Spin-1 Ising chain, with J₁, J₂, K₁, K₂, D and h

An infinite chain has spins S = 0 or ±1. The energy is the sum over i of w = J₁Sᵢ₋₁Sᵢ + J₂Sᵢ₋₂Sᵢ + K₁Sᵢ₋₁²Sᵢ² + K₂Sᵢ₋₂²Sᵢ² + DSᵢ² − hSᵢ. Bound the least energy per site, E₀, over all sequences, for (J₁, J₂, K₁, K₂, D, h) = (3, −1, −1, 2, 2, 5), (−5, 7, 7, −2, −5, 2) and (2, 3, 1, 1, −1, 2).

A sequence is a walk v → v′ on 9 states, the last two symbols, and w(x) is the cost of appending x. For any function u, u(v′) − u(v) telescopes, so E₀ ≥ min [w + u(v′) − u(v)] over all steps. Any cycle's mean cost is an upper bound, and the best u reaches the minimum mean cycle.

For (3, −1, −1, 2, 2, 5), no step is cheaper than appending + to 0−, so E₀ ≥ −3 − 1 + 2 − 5 = −7. Howard's policy iteration chooses one step p from each state, at first the cheapest. It keeps the best cycle, reroutes the states that miss it, and solves u(v) = w − (cycle mean) + u(v′) along p. The next round takes the steps of least w + u(v′). The table gives each round's p, after rerouting, and its u.

v | w(+) | w(0) | w(−) | p₁ | u₁ | p₂ | u₂ | p₃ | u₃ | p₄ | u₄
++ | 0 | 0 | 6 | + | 0 | 0 | 4 | 0 | 6/5 | 0 | 5/4
+0 | −2 | 0 | 10 | + | −3 | 0 | 3 | 0 | 0 | + | 0
+− | −6 | 0 | 12 | + | −9 | + | 0 | + | −18/5 | + | −7/2
0+ | −1 | 0 | 3 | + | −1 | − | 4 | − | 3/5 | − | 3/4
00 | −3 | 0 | 7 | + | −4 | + | 2 | + | −6/5 | + | −1
0− | −7 | 0 | 9 | + | −10 | + | −1 | + | −23/5 | + | −9/2
−+ | 2 | 0 | 4 | 0 | −3 | − | 5 | 0 | 6/5 | 0 | 5/4
−0 | 0 | 0 | 8 | + | −1 | 0 | 3 | 0 | 0 | 0 | 1/4
−− | −4 | 0 | 10 | + | −7 | + | 2 | + | −8/5 | + | −3/2

Gaps are relative to the full range of the energy per site, from the minimum to the maximum mean cycle, 45/4.
Round 1: repeating (+) gives E₀ ≤ 0. The worst step, 0+ → +−, gives E₀ ≥ 3 − 9 + 1 = −5, a gap of 44%.
Round 2: repeating (+−) gives E₀ ≤ −1. The worst step, −+ → +0, gives E₀ ≥ 3 − 5 = −2, a gap of 8.9%.
Round 3: repeating (0+−+0) gives E₀ ≤ −6/5. The worst step, +0 → 0+, gives E₀ ≥ −2 + 3/5 = −7/5, a gap of 1.8%.
Round 4: repeating (+−+0) gives E₀ ≤ −5/4. Take u = u₄. Then no excess Δ = w + u(v′) − u(v) + 5/4 is negative:

v | u | Δ(+) | Δ(0) | Δ(−)
++ | 5/4 | 5/4 | 0 | 5/2
+0 | 0 | 0 | 1/4 | 27/4
+− | −7/2 | 0 | 5 | 61/4
0+ | 3/4 | 3/4 | 1/2 | 0
00 | −1 | 0 | 5/4 | 19/4
0− | −9/2 | 0 | 6 | 53/4
−+ | 5/4 | 13/4 | 0 | 1/2
−0 | 1/4 | 7/4 | 0 | 9/2
−− | −3/2 | 0 | 3 | 45/4

Δ vanishes along +− → −+ → +0 → 0+ → +−, which repeats (+0+−), so E₀ = (2J₂ + 2K₁ + 2K₂ + 3D − 2J₁ − h)/4 = −5/4. No other cycle ties. A cheapest fault, …(+0+−) +00+− (+0+−)…, pays 1/4 on +0 → 00. Now vary D alone. As E₀ is concave, certificates at the crossings and limits (not shown) prove the whole table.

a ground state | E₀ | range
(+−) | D − 3 | D ≤ 1
(+0+−) | (3D − 11)/4 | 1 ≤ D ≤ 7/3
(+00+−) | (3D − 12)/5 | 7/3 ≤ D ≤ 11/4
(+00) | (D − 5)/3 | 11/4 ≤ D ≤ 5
(0) | 0 | D ≥ 5

For (−5, 7, 7, −2, −5, 2), no step is cheaper than appending + to −0, so E₀ ≥ −7 − 2 − 5 − 2 = −16.

v | w(+) | w(0) | w(−) | p₁ | u₁ | p₂ | u₂ | p₃ | u₃ | p₄ | u₄
++ | 0 | 0 | 0 | + | 0 | 0 | 7 | 0 | 7 | 0 | 7
+0 | −2 | 0 | −12 | − | −31 | − | 0 | − | 0 | − | 0
+− | 10 | 0 | −10 | − | −28 | − | 2 | − | 2 | − | 0
0+ | −5 | 0 | 9 | + | −5 | 0 | 7 | 0 | 7 | 0 | 7
00 | −7 | 0 | −3 | + | −12 | − | 9 | + | 7 | + | 7
0− | 5 | 0 | −1 | − | −19 | 0 | 5 | 0 | 5 | 0 | 5
−+ | −14 | 0 | 14 | + | −14 | 0 | 7 | + | 0 | + | 0
−0 | −16 | 0 | 2 | + | −21 | + | −2 | + | −2 | + | −2
−− | −4 | 0 | 4 | + | −18 | 0 | 5 | 0 | 5 | + | 3

Gaps are relative to the full range, 19.
Round 1: repeating (+) gives E₀ ≤ 0. The worst step, ++ → +0, gives E₀ ≥ −31, a gap of 163%.
Round 2: repeating (−0+0) gives E₀ ≤ −7. The worst step, −+ → ++, gives E₀ ≥ −14 + 7 − 7 = −14, a gap of 37%.
Round 3: repeating (−0+0) gives E₀ ≤ −7. The worst step, −− → −+, gives E₀ ≥ −4 − 5 = −9, a gap of 11%.
Round 4: repeating (−0+0) gives E₀ ≤ −7. Take u = u₄. Then no excess Δ = w + u(v′) − u(v) + 7 is negative:

v | u | Δ(+) | Δ(0) | Δ(−)
++ | 7 | 7 | 0 | 0
+0 | 0 | 12 | 14 | 0
+− | 0 | 17 | 5 | 0
0+ | 7 | 2 | 0 | 9
00 | 7 | 0 | 7 | 2
0− | 5 | 7 | 0 | 4
−+ | 0 | 0 | 7 | 21
−0 | −2 | 0 | 16 | 16
−− | 3 | 0 | 2 | 11

Δ vanishes along −− → −+ → ++ → +− → −−, which repeats (++−−), so E₀ = K₁ + K₂ + D − J₂ = −7. The only other such cycle, (+0−0), shares no state with it, so there is no residual entropy. Now vary J₂ alone.

a ground state | E₀ | range
(+) | J₂ − 7 | J₂ ≤ 16/7
(++0−0) | (−19 − 2J₂)/5 | 16/7 ≤ J₂ ≤ 3
(+0−0) | (−7 − J₂)/2 | 3 ≤ J₂ ≤ 7
(++−−) | −J₂ | J₂ ≥ 7

For (2, 3, 1, 1, −1, 2), no step is cheaper than appending + to −−, so E₀ ≥ −2 − 3 + 1 + 1 − 1 − 2 = −6.

v | w(+) | w(0) | w(−) | p₁ | u₁ | p₂ | u₂ | p₃ | u₃
++ | 4 | 0 | −2 | − | 0 | 0 | 5/3 | − | 0
+0 | 1 | 0 | −1 | − | −3 | − | 0 | − | −1
+− | 0 | 0 | 2 | + | 2/3 | − | 1 | 0 | 0
0+ | 0 | 0 | 0 | + | 4/3 | 0 | 5/3 | 0 | 1
00 | −3 | 0 | 1 | + | −1/3 | − | 2 | + | 0
0− | −4 | 0 | 4 | + | −10/3 | + | −2/3 | + | −2
−+ | −2 | 0 | 4 | + | −2/3 | 0 | 5/3 | + | 0
−0 | −5 | 0 | 5 | + | −7/3 | + | −5/3 | + | −2
−− | −6 | 0 | 8 | + | −16/3 | + | −8/3 | + | −4

Gaps are relative to the full range, 10.
Round 1: repeating (−++) gives E₀ ≤ −4/3. The worst step, 0+ → +0, gives E₀ ≥ −3 − 4/3 = −13/3, a gap of 30%.
Round 2: repeating (−+0) gives E₀ ≤ −5/3. The worst step, 00 → 0+, gives E₀ ≥ −3 + 5/3 − 2 = −10/3, a gap of 17%.
Round 3: repeating (−0+0−++) gives E₀ ≤ −2. Take u = u₃. Then no excess Δ = w + u(v′) − u(v) + 2 is negative:

v | u | Δ(+) | Δ(0) | Δ(−)
++ | 0 | 6 | 1 | 0
+0 | −1 | 5 | 3 | 0
+− | 0 | 2 | 0 | 0
0+ | 1 | 1 | 0 | 1
00 | 0 | 0 | 2 | 1
0− | −2 | 0 | 2 | 4
−+ | 0 | 0 | 1 | 6
−0 | −2 | 0 | 4 | 7
−− | −4 | 0 | 4 | 10

Δ vanishes along −− → −+ → ++ → +− → −−, which repeats (++−−), so E₀ = K₁ + K₂ + D − J₂ = −2. Other cycles, such as (++−0+0−), have no excess either. In all, 9 steps on 8 states lie on such cycles. The largest eigenvalue of their adjacency matrix is the root 1.1382 of x⁷ − x³ − 1, whose logarithm, 0.129, is the residual entropy per site. Now vary h ≥ 0 alone.

a ground state | E₀ | range
(++−−) | −2 | 0 ≤ h ≤ 2
(++−0+0−) | (−12 − h)/7 | 2 ≤ h ≤ 13/3
(++0−) | (−5 − h)/4 | 13/3 ≤ h ≤ 6
(++00) | (1 − 2h)/4 | 6 ≤ h ≤ 17/2
(++0) | (5 − 2h)/3 | 17/2 ≤ h ≤ 13
(+) | 6 − h | h ≥ 13